Twelve spin-polarized electrons on Haldane's sphere at 2l = 25 with V₁ and V₃ repulsion

N = 12 spin-polarized electrons share the 26 orbitals of one Landau level on a sphere, a finite shell with l = 25/2. That is the value 2l = 2 N + 1 of the anti-Pfaffian ν = 1/2 state. With n_m the number of pairs of angular momentum 2l − m (m odd), and Haldane's pseudopotentials V_m as coefficients,
H = n₁ + 0.1 n₃.
Bound the ground-state energy E.

Bounds are rounded outwards (lower ones down, upper ones up), and the certificate's constant down. Gaps come from the printed numbers.

The 13 numbers n_m ≥ 0 sum to 66. Spread evenly over the pair states they give 10.86, the mean energy of all 9,657,700 states. The occupations 01110000001111110000001110 of the L_z orbitals give E ≤ 6.98. An unrestricted determinant (0.1 s) gives E ≤ 6.32. The best vector in 194,668 occupation states (23 s) gives E ≤ 4.92. Gaps to the best upper bound are given as shares of the 5.94 gained below that mean.

Minimizing ⟨H⟩ over mean n_m, under conditions that every state obeys, bounds E from below. The rank-k density multipole has the square G_k = 12 + 2 Σ R_k(m) n_m ≥ 0, where the 6j symbol in R_k(m) = 26(−1)^m{25/2 25/2 25−m; 25/2 25/2 k} makes it a polynomial in x = (25 − m)(26 − m)/337.5 − 1: R₁ = x, R₂ = (675 x² + 2 x − 225)/448.
The G_k with k ≤ 2 leave the bound at the trivial 0.
With G₁, …, G₃ alone, the minimum 1.68 has n₃ ≈ 16.89, n₅ ≈ 19.68, n₁₃ ≈ 4.38 and n₁₅ ≈ 25.05, where R₃ ≈ −0.442, −0.340, 0.423, 0.252 and G₁ = G₂ = G₃ = 0. Dually, with rounded multipliers, every V_m ≥ 0.0750 + 0.2132 R₁ + 0.2045 R₂ + 0.1269 R₃, and Σ R_k n_m ≥ −6, so E ≥ 66·0.0750 − 6·0.5446 ≥ 1.68.
With G₁, …, G₄ alone, the minimum 2.14 has n₃ ≈ 21.47, n₅ ≈ 9.90, n₁₁ ≈ 12.82, n₁₃ ≈ 16.24 and n₂₅ ≈ 5.57, where R₄ ≈ −0.315, 0.152, −0.060, −0.341, 1.000 and G₁ = G₂ = G₃ = G₄ = 0. Dually, again with rounded multipliers, every V_m ≥ 0.1049 + 0.2649 R₁ + 0.2826 R₂ + 0.1859 R₃ + 0.0633 R₄, so E ≥ 66·0.1049 − 6·0.7967 ≥ 2.14.
Each row gives the bound, and the multipole that its minimum violates most, both from unrounded n_m.
conditions | E ≥ | gap | worst multipole | time
G_k, k ≤ 2 | 0.00 | 83% | G₃ = −47 | <1 ms
G_k, k ≤ 3 | 1.68 | 55% | G₄ = −17 | <1 ms
G_k, k ≤ 4 | 2.14 | 47% | G₁₁ = −16 | <1 ms
G_k, k ≤ 5 | 2.14 | 47% | G₁₁ = −16 | 1 ms
G_k, k ≤ 6 | 2.14 | 47% | G₁₁ = −16 | 1 ms
G_k, k ≤ 8 | 2.14 | 47% | G₁₁ = −16 | 1 ms
G_k, k ≤ 10 | 2.14 | 47% | G₁₁ = −16 | 2 ms
G_k, k ≤ 12 | 2.19 | 46% | G₁₄ = −1.3 | 3 ms
G_k, k ≤ 16 | 2.19 | 46% | all ≥ 0 | 7 ms

A rounded certificate for the full linear program subtracts
0.154 G₁ + 0.167 G₂ + 0.113 G₃ + 0.041 G₄ + 0.002 G₁₀ + 0.009 G₁₁ + 0.003 G₁₂ + 0.002 G₁₄
from H, leaving the constant −5.8920 and pair energies ≥ 0.1219. So E ≥ 66·0.1219 − 5.8920 ≥ 2.15. The best trial state's excess of 2.77 over that sits, by unrounded values, in n₁ (64%), G₃ (11%), G₄ (8%), G₂ (6%) and n₇ (4%), with the other 7% in smaller terms. The unrounded certificate, which isn't printed, proves the stronger 2.19.

For cubic O, O†O + OO† has no three-body part, so it constrains the n_m too. Its positivity for O = a†a†a† (T1: 33 blocks up to 4×4, 40 ms) gives 3.28 (gap 28%). Adding O = a†a†a (T2: 37 blocks up to 13×13, 0.2 s) gives 4.28 (gap 11%). In all, 4.28 ≤ E ≤ 4.92, with the lower bound from the run with T2, whose own certificate isn't printed.

The mean n_m for m ≤ 19 at each optimum, and the structure factor from all the unrounded n_m (uncertified):
m | x | spread evenly | linear program | + T1, T2 | best trial
1 | 0.78 | 9.95 | 0 | 2.62 | 3.40
3 | 0.50 | 9.14 | 21.97 | 16.63 | 15.09
5 | 0.24 | 8.33 | 8.34 | 8.42 | 8.38
7 | 0.01 | 7.51 | 0 | 4.09 | 5.65
9 | −0.19 | 6.70 | 3.66 | 6.24 | 6.80
11 | −0.38 | 5.89 | 11.70 | 8.46 | 7.29
13 | −0.54 | 5.08 | 12.66 | 7.03 | 6.00
15 | −0.67 | 4.26 | 0.94 | 4.27 | 4.28
17 | −0.79 | 3.45 | 0 | 2.18 | 3.10
19 | −0.88 | 2.64 | 0 | 1.80 | 2.50
G_k/12 for k = 1, …, 12, linear program: 0, 0, 0, 0, 0.37, 3.65, 1.39, 0.49, 1.09, 0, 0, 0.
+ T1, T2: 0.00, 0.07, 0.17, 0.34, 0.76, 2.17, 1.22, 0.84, 0.59, 0.40, 0.26, 0.21.
Best trial: 0.02, 0.08, 0.22, 0.44, 0.92, 1.65, 1.27, 0.83, 0.60, 0.42, 0.32, 0.30.

Adding ⟨H⟩ ≤ 4.92 and extremizing each quantity proves that every ground state has 2.61 ≤ ⟨n₁⟩ ≤ 3.58, 13.44 ≤ ⟨n₃⟩ ≤ 17.05, 9.39 ≤ ⟨G₆⟩ ≤ 30.45 and G₁ ≤ 2.15. As L(L + 1) = 168.75 G₁, its angular momentum is L ≤ 18, out of a possible 84.